Stability against breakup of t t p̄ K⁻

Four point charges move in continuous three-dimensional space, with H = Σ pᵢ²/2mᵢ + Σᵢ<ⱼ qᵢqⱼ/rᵢⱼ and ħ = 1. Particles 1 to 4 are t, t, p̄, K⁻, with charges +1, +1, −1, −1 and masses 26.58, 26.58, 8.88, 4.672 in muon masses, so that energies are in muonic hartree. Only Coulomb forces act, and nothing decays. E is the bottom of the spectrum, at zero total momentum, with identical particles symmetric in space. Labels such as 13 name groups of particles. Is there a bound state, and by how much?

All bounds are rounded outwards (lower ones down, upper ones up), with T and the required −V rounded up. Percentages come from the printed numbers and, except the first trial function's, are rounded down.

By the HVZ theorem the continuum starts at the lowest breakup into two fragments. A trial energy proves binding only against lower bounds on those. A fragment with no attraction counts as 0, and a pair with attraction −g/r and ν = 1/mᵢ + 1/mⱼ has −g²/(2ν). Triples are bounded below by a verified local energy (Barta) or by their pairs. Upper bounds come from Gaussians or from their own breakups. Rounded outwards:
13 (t p̄), 23: g = 1, ν = 1/26.58 + 1/8.88, energy [−3.3282, −3.3281]
14 (t K⁻), 24: g = 1, ν = 1/26.58 + 1/4.672, energy [−1.9868, −1.9867]
123 (t t p̄): [−3.5737, −3.5521], at least 6.7% below its pair 13
124 (t t K⁻): [−2.1649, −2.1573], at least 8.5% below its pair 14
134 (t p̄ K⁻), 234: [−3.3337, −3.3281], not shown to be below its pair 13

The breakups, up to symmetry, are:
fragments | their charges | energy
13 + 24 | 0, 0 | [−5.3150, −5.3148]
123 + 4 | +1, −1 | [−3.5737, −3.5521]
134 + 2 | −1, +1 | [−3.3337, −3.3281]
124 + 3 | +1, −1 | [−2.1649, −2.1573]
12 + 34 | +2, −2 | 0
The lowest is 13 + 24.

A first trial function is exp(−Σ aᵢⱼrᵢⱼ²), with a₁₃ = a₂₃ = 5.6, a₁₄ = a₂₄ = 1.8 and the rest zero. Its kinetic energy is (3/2)Σaν ≈ (3/2)(2 × 5.6 × 0.1502 + 2 × 1.8 × 0.2517) ≈ 3.88. Each ⟨1/r⟩ is √(8/(πΩ)), where Ω is the pair's resistance in a network of conductances aᵢⱼ: Ω₁₂ = 0.2703, Ω₁₃ = Ω₂₃ = 0.1569, Ω₁₄ = Ω₂₄ = 0.3453, Ω₃₄ = 0.3671. The potential energy is 3.069 − 2 × 4.029 − 2 × 2.716 + 2.634 ≈ −7.79. The total, about −3.91, is 26% short of −5.3150.

Sums of such Gaussians, symmetrized and with every aᵢⱼ locally optimized as a random search adds terms, under a growing cap on their widths, give in ball arithmetic the upper bounds U. Margins are relative, and rounded down.
Gaussians | U | margin below −5.3150 | seconds
1 | −4.57 | −14.1% | 0.04
3 | −5.23 | −1.60% | 0.1
8 | −5.48 | 3.10% | 0.3
20 | −5.5675 | 4.75% | 1.2
60 | −5.5846 | 5.07% | 3.2
200 | −5.5860 | 5.09% | 16

U first passes −5.3150 with eight Gaussians. The system is bound, by at least 0.271. A separate splitting of H into triples gives E ≥ −6.440, so the binding energy is at most 1.13.

In the last trial state (⟨1/r⟩ is rounded so as to raise the energy, and ⟨r⟩ is uncertified):
pairs | qᵢqⱼ | ⟨1/r⟩ | ⟨r⟩ | ⟨r⟩ of the pair alone
12 | +1 | 2.7291 | 0.455 | –
13, 23 | −1 | 4.8746 | 0.338 | 0.225
14, 24 | −1 | 3.2647 | 0.457 | 0.377
34 | +1 | 2.3776 | 0.552 | –
Its potential energy is thus V ≤ −11.171, and its kinetic energy is found to be T ≤ 17.495/m₁ + 17.495/m₂ + 22.561/m₃ + 8.0783/m₄. For other masses the same state, best dilated, gives E ≤ −V²/(4T). That proves binding if it's below each breakup whose fragments don't have opposite charges, since a 1/r tail binds any that do. For example:
change | T | E ≤ | those breakups ≥ | verdict
m₁ × 0.8 | 5.7507 | −5.425 | −5.244 (14 + 23) | bound
m₁ × 1.25 | 5.4546 | −5.719 | −5.491 (13 + 24) | bound
m₃ × 0.8 | 6.2214 | −5.014 | −4.790 (13 + 24) | bound
m₃ × 1.25 | 5.0781 | −6.143 | −5.902 (13 + 24) | bound
m₄ × 0.8 | 6.0185 | −5.183 | −4.967 (13 + 24) | bound
m₄ × 1.25 | 5.2404 | −5.953 | −5.723 (13 + 24) | bound
m₁ and m₂ × 0.8 | 5.9153 | −5.274 | −5.048 (13 + 24) | bound
m₁ and m₂ × 1.25 | 5.3229 | −5.861 | −5.552 (13 + 24) | bound
At the original masses it's enough that −V ≥ 10.898 > √(4 × 5.5862 × 5.3150). The repulsions add up to at most 5.107 and can only raise thresholds, so they could all be 5.3% stronger.

Suppose that only one level of the trial state's symmetry lay below ρ = −5.3150, which isn't proved. With the state's variance of 0.609 and ρ − U ≥ 0.271, Temple's inequality would give E ≥ −5.586003 − 0.609/0.271 ≥ −7.84, no better than −6.440. A further calculation, which weights the residual by the inverse kinetic energy (Lehmann and Goerisch), would give −5.58816. Without the hypothesis, this shows only that some level lies between that value and ρ.